Weighted clusters for a compass-type model on the J₁–J₂ square lattice, K = (1, 1)

Spins 1/2 with Pauli matrices σ = (X, Y, Z) sit on the infinite J₁–J₂ square lattice. Its 2D cell has two sites (A1, A2), and A2(1,0) is A2 shifted by (1,0) cells. Each cell's eight bonds form two symmetry classes:
class 1, K₁ = 1: x-bonds A1–A2, A1–A2(1,0), A1–A2(0,1), A1–A2(1,1) (first neighbours, making a connected net)
class 2, K₂ = 1: y-bonds A1–A1(1,0), A1–A1(0,1); z-bonds A2–A2(1,0), A2–A2(0,1) (second neighbours, making separate nets)
H = Σ K σᵞᵢσᵞⱼ counts each bond once. Here γ is the bond's own axis. Bound the ground-state energy per site, e.

Bounds are rounded outwards (lower ones down, upper ones up). Unless stated otherwise, gaps and percentages come from the printed numbers.

Let k₁, k₂ be the means of ⟨σᵞσᵞ⟩ over each class. Then e = 2k₁ + 2k₂. A symmetry that permutes the bonds' axes permutes X, Y and Z with them, by a rotation that includes time reversal if the permutation is odd. A site's half of its bonds splits by axis into anticommuting sums, with norms (2, 2) at A1. Their squares add, so e ≥ −√(2² + 2²) ≥ −2.8285.

Any state bounds e from above. These repeat a unit along the given cell vectors, perhaps with commuting or disjoint gates on top, so that interval arithmetic can evaluate them on the infinite lattice.
optimized unit | repeated by | e ≤
two unentangled spins | (1,0) (0,1) | −2 + 10⁻⁶
two spins with 8 commuting gates exp(−iθSᶻSᶻ), one a bond, in local axes | (1,0) (0,1) | −2.1221
one 16-site cluster | (2,2) (2,−2) | −2.1021
one 16-site cluster joined by three 4-site gates | (2,2) (2,−2) | −2.1353

For Anderson's cluster bound, spread one cell's total couplings, 4 for k₁ and 4 for k₂, over the matching terms in a cluster, to make an operator W. Averaged over its symmetry copies, ⟨W⟩ = 2e in the ground state, so e ≥ λ/2 for its lowest eigenvalue λ. The weights can be tuned, and other terms added with weights that cancel over equivalent places, since neither changes that average. These are six of 50 clusters tried with tuned weights, each the best trade-off of bound and simplicity in its size range, except IV, picked as a weaker contrast:
I, a triangle with two of its twelve neighbours: A1, A2, A1(0,−1), A2(0,1), A2(0,−1)
II, A1 with six of its eight neighbours: A1, A2, A2(1,1), A2(1,0), A2(0,1), A1(−1,0), A1(0,−1)
III, A1 with its eight neighbours: A1, A2, A2(1,0), A2(0,1), A2(1,1), A1(1,0), A1(−1,0), A1(0,1), A1(0,−1)
IV, A1 with four of its eight neighbours and four further sites: A1, A2, A2(1,0), A2(0,1), A2(1,1), A1(1,1), A1(1,−1), A1(−1,1), A1(−1,−1)
V, a class-1 bond with nine of its ten neighbours: A1, A2, A1(−1,−1), A1(−1,0), A1(0,−1), A2(1,0), A2(0,1), A2(−1,0), A2(0,−1), A1(1,0), A1(0,1)
VI, a class-2 bond with its twelve neighbours: A1, A1(1,0), A2(1,0), A2(1,1), A1(−1,0), A1(2,0), A2, A2(0,1), A2(2,0), A2(2,1), A1(0,1), A1(0,−1), A1(1,1), A1(1,−1)

The table has certified lower bounds on e, with the number of free weights in brackets. The gap is from a row's best bound to the best trial state's energy, relative to that energy's magnitude, 2.1353.
cluster | sites | bonds by class | equal weights | tuned weights | added pair terms | added four-site terms | gap | seconds
I | 5 | 4+3 | −2.5467 | −2.5422 (2) | −2.4528 (8) | −2.4495 (16) | 15% | <0.1
II | 7 | 8+6 | −2.4167 | −2.3837 (6) | −2.3778 (29) | not run | 11% | 0.4
III | 9 | 12+8 | −2.3328 | −2.3103 (2) | −2.2773 (11) | −2.2663 (88) | 6.1% | 2
IV | 9 | 8+4 | −2.6132 | −2.6132 (1) | −2.3768 (9) | −2.3637 (17) | 11% | 0.8
V | 11 | 14+10 | −2.3219 | −2.2684 (11) | −2.2490 (73)* | not run | 5.3% | 42
VI | 14 | 20+16 | −2.2774 | −2.2374 (10) | −2.2153 (64)* | not run | 3.7% | 65
A * marks a search that stopped early. On VI, tuned weights close 28% of the gap from −2.2774 and added pair terms 16%.

Number the sites of VI from 1 to 14. Each row's terms share its weight evenly.
for | terms | equal weight | mean in a ground state of that W | tuned weight
k₁ | 1–3, 1–4, 2–3, 2–4 | 0.8 | −0.581 | 1.74
k₁ | 1–7, 1–8, 2–9, 2–10 | 0.8 | −0.616 | 0.92
k₁ | 3–12, 3–14, 4–11, 4–13 | 0.8 | −0.611 | 0.94
k₁ | 5–7, 5–8, 6–9, 6–10 | 0.8 | −0.717 | 0.24
k₁ | 7–12, 8–11, 9–14, 10–13 | 0.8 | −0.629 | 0.16
k₂ | 1–2 | 0.25 | −0.505 | 0.53
k₂ | 1–5, 2–6 | 0.5 | −0.497 | 0.4
k₂ | 1–11, 1–12, 2–13, 2–14 | 1 | −0.536 | 1.01
k₂ | 3–4 | 0.25 | −0.477 | 0.58
k₂ | 3–7, 3–9, 4–8, 4–10 | 1 | −0.466 | 1.26
k₂ | 7–8, 9–10 | 0.5 | −0.479 | 0.14
k₂ | 11–13, 12–14 | 0.5 | −0.588 | 0.08
Equal weights let k₁ be −0.717 on 5–7 but −0.581 on the equivalent 1–3. Tuning gives these two terms the weights 0.060 and 0.44, and both means become −0.611 in a mixture of the tuned W's lowest states. With these rounded weights, interval Cholesky factorization proves W ≥ −4.4748, so e ≥ −2.2374.

That optimum still tells apart operators that the lattice makes equivalent. Added terms equalize the sets (a), (b) and (c) in turn, each the best of up to four tried, using ten of the 54 further free weights.
set | added terms | mean just before its turn | weight
(a) | X₁X₂ | 0.607 | −0.15
(a) | X₂X₆, X₁X₅ | 0.578 | −0.16
(a) | X₁X₁₁, X₂X₁₃, X₁X₁₂, X₂X₁₄ | 0.605 | −0.29
(a) | X₃X₄ | 0.630 | 0.14
(a) | X₃X₉, X₄X₁₀, X₃X₇, X₄X₈ | 0.630 | 0.31
(a) | X₇X₈, X₉X₁₀ | 0.652 | 0.17
(a) | X₁₁X₁₃, X₁₂X₁₄ | 0.621 | −0.02
(b) | Y₁Y₁₃, Y₁Y₁₄, Y₂Y₁₁, Y₂Y₁₂ | 0.478 | −0.32
(b) | Z₃Z₁₀, Z₄Z₉, Z₄Z₇, Z₃Z₈ | 0.496 | 0.04
(b) | Y₅Y₁₁, Y₅Y₁₂, Y₆Y₁₃, Y₆Y₁₄ | 0.542 | 0.28
(c) | Z₁Z₆, Z₂Z₅ | −0.023 | 0.12
(c) | Y₇Y₉, Y₈Y₁₀ | −0.107 | −0.05
(c) | Z₁₁Z₁₂, Z₁₃Z₁₄ | −0.106 | −0.07
The twelve earlier weights are now 1.84, 1.46, 0.51, 0.05, 0.14, 0.74, 0.68, 1.33, 0.37, 0.77, 0.13, −0.02. With this rounding, W ≥ −4.4472, so e ≥ −2.2236, a gain of 0.0138. With unrounded weights, the three steps bring 46%, 35% and 19% of the gain. The table's −2.2153 comes from a separate certificate, with all 64 free weights tuned to seven decimals.

The best lower bound is the table's entry for VI with added pair terms, whose certificate isn't printed. So −2.2153 ≤ e ≤ −2.1353, which is 0.1353 to 0.2153 below the unentangled state's −2. Diagonalizing 16 sites with periods (2,2) (2,−2) gives an uncertified −2.1998.
uncertified mean | optimum of cluster VI | best trial state | difference × coefficient in e
k₁ | −0.5524 | −0.1482 | 0.8084
k₂ | −0.5544 | −0.9195 | −0.7302
The last column adds up to 0.0782, which differs from cluster VI's gap of 0.0800 as its optimum's means are only approximate.

Retuning cluster V, without added terms, at other values of K₂ gives these bounds, beside its uncertified means:
K₂ | e ≥ | k₁ | k₂
0.25 | −2.0087 | −1.00 | −0.04
0.5 | −2.0396 | −0.97 | −0.09
0.75 | −2.1073 | −0.91 | −0.19
1.25 | −2.6523 | −0.21 | −0.89
1.5 | −3.1156 | −0.14 | −0.95
2 | −4.0807 | −0.09 | −0.98
Used as a trial state at another K₂, the original ground state has energy e + (2k₂)(K₂ − 1), which can't be below that row's bound. Since e ≤ −2.1353, K₂ = 2 gives k₂ ≥ (−4.0807 + 2.1353)/2 ≥ −0.973 and K₂ = 0.5 gives k₂ ≤ (−2.0396 + 2.1353)/(−1) ≤ −0.095.